Bounds on LiHe₂⁵⁺ (isosceles triangle with apex angle 90°, R = 2 bohr) carried over from other molecules

Two electrons move in the continuum around fixed nuclei: He(1) and He(2) are each a distance R from Li, at an angle of 90°, where R = 2. In atomic units Ĥ = h₁ + h₂ + 1/r₁₂, with h = −∇²/2 − 2/r_He(1) − 3/r_Li − 2/r_He(2). Energies omit the nuclear repulsion, 2·6/2 + 4/2.828 ≈ 7.414. The point group is C2v, with He(1) at (0, 1.41, −0.61), Li at (0, 0, 0.81) and He(2) at (0, −1.41, −0.61). How well do certified results for other charges and sizes bound the energy E of its lowest singlet and triplet, with no new integral?

Bounds are rounded outwards (lower ones down, upper ones up), with L/κ and its weighted sum rounded down and the cost of missing charge up. Percentages come from the printed numbers.

Let another molecule have the certified lower bound L, and fit on some of these centres when enlarged κ times. Scaling gives κT − ΣZ/r + 1/r₁₂ ≥ L/κ with its charges Z, where T is the kinetic energy. Averaging over equivalent placings shares those charges out. From a library of solved molecules of comparable charge and size, a linear program picks some, with weights w that use no more repulsion than Ĥ has (Σw ≤ 1), and leave a share t = 1 − Σwκ ≥ 0 of T. If charges totalling z are missing once w is rounded down, they and tT are bounded like a hydrogenic atom, which costs z²/t for singlets and 5z²/(8t) for triplets. Then E is at least Σ wL/κ less that cost. Each row names a molecule, its charges and the centres that it is put on, and κ is the first two centres' distance here over that in the molecule (rounded up if irrational).

singlets of diatomics | L | κ | Z at He(1) | Z at Li | L/κ | w
Li₂⁴⁺ (3, 3) on He(1), Li | −11.539 | 2/2 = 1 | 1.5 | 3 | −11.539 | 0.3
Li₂⁴⁺ (3, 3) on He(1), Li | −10.670 | 2/3 = 2/3 | 1.5 | 3 | −16.005 | 0.386
Be₂⁶⁺ (4, 4) on He(1), He(2) | −18.805 | 2.828427/2.5 ≈ 1.13138 | 4 | 0 | −16.622 | 0.125
B₂⁸⁺ (5, 5) on He(1), Li | −32.327 | 2/1.25 = 1.6 | 2.5 | 5 | −20.205 | 0.187
weighted sum |  | 1197547/1200000 | 1.9965 | 2.993 | −15.4958 | 0.998

With z = 2·0.0035 + 0.007 and t = 2453/1200000, E ≥ −15.4958 − 0.0959 = −15.5917.

singlets of up to three centres | L | κ | Z at He(1) | Z at Li | L/κ | w
Li₂H⁵⁺ (3, 3, 1) on He(1), Li, He(2) | −12.398 | 2/2 = 1 | 2 | 3 | −12.398 | 1
weighted sum |  | 1 | 2 | 3 | −12.3980 | 1

No charge is missing, so E ≥ −12.3980. From above, the library's best singlet trial function for this shape, that of LiHeH⁴⁺ (2, 3, 1) on He(1), Li, He(2), with κ = 1, has T ≤ 7.104, 1/r₁₂ ≤ 1.515 and Σ1/r ≥ 1.077 at He(1), 5.261 at Li and 1.008 at He(2), so E ≤ 7.104 + (1.515 − 2·1.077 − 3·5.261 − 2·1.008) ≤ −11.334.

triplets of diatomics | L | κ | Z at He(1) | Z at Li | L/κ | w
Li₂⁴⁺ (3, 3) on He(1), He(2) | −10.670 | 2.828427/3 ≈ 0.94281 | 3 | 0 | −11.318 | 0.026
BeLi⁵⁺ (4, 3) on Li, He(1) | −15.518 | 2/2 = 1 | 1.5 | 4 | −15.518 | 0.75
Be₂⁶⁺ (4, 4) on He(1), He(2) | −18.805 | 2.828427/2.5 ≈ 1.13138 | 4 | 0 | −16.622 | 0.198
weighted sum |  | 0.9985263 | 1.995 | 3 | −15.2240 | 0.974

With z = 2·0.005 and t = 0.0014737, E ≥ −15.2240 − 0.0425 = −15.2665.

triplets of up to three centres | L | κ | Z at He(1) | Z at Li | L/κ | w
BeHeH⁵⁺ (2, 4, 1) on He(1), Li, He(2) | −13.428 | 2/2 = 1 | 1.5 | 4 | −13.428 | 0.306
Li₃⁷⁺ (3, 3, 3) on He(1), Li, He(2) | −16.009 | 2/1.5 = 4/3 | 3 | 3 | −12.007 | 0.48
BLi⁶⁺ (5, 3) on Li, He(1) | −19.815 | 2/2.5 = 0.8 | 1.5 | 5 | −24.769 | 0.066
weighted sum |  | 0.9988 | 1.998 | 2.994 | −11.5071 | 0.852

With z = 2·0.002 + 0.006 and t = 0.0012, E ≥ −11.5071 − 0.0521 = −11.5592. From above, the library's best triplet trial function for this shape, that of LiHeH⁴⁺ (2, 3, 1) on He(1), Li, He(2), with κ = 1, has T ≤ 6.623, 1/r₁₂ ≤ 0.526 and Σ1/r ≥ 2.501 at He(1), 3.546 at Li and 0.871 at He(2), so E ≤ 6.623 + (0.526 − 2·2.501 − 3·3.546 − 2·0.871) ≤ −10.233.

Solving this system directly shows the losses. In brackets is each bound's distance from the direct upper bound, relative to the ionization energy (the ion's ground energy, from a separate trial function, less this level's upper bound: −6.517 + 11.354 = 4.837 for ¹A₁, −6.517 + 10.278 = 3.761 for ³A₁):

spin | direct enclosure | direct, without electron repulsion | carried lower bounds | carried upper bound
singlet | [−11.3546142, −11.3545934] | −13.050 (35%) | −15.5917 (88%), −12.3980 (22%) | −11.334 (0.43%)
triplet | [−10.2784205, −10.2783843] | −10.843 (15%) | −15.2665 (133%), −11.5592 (34%) | −10.233 (1.2%)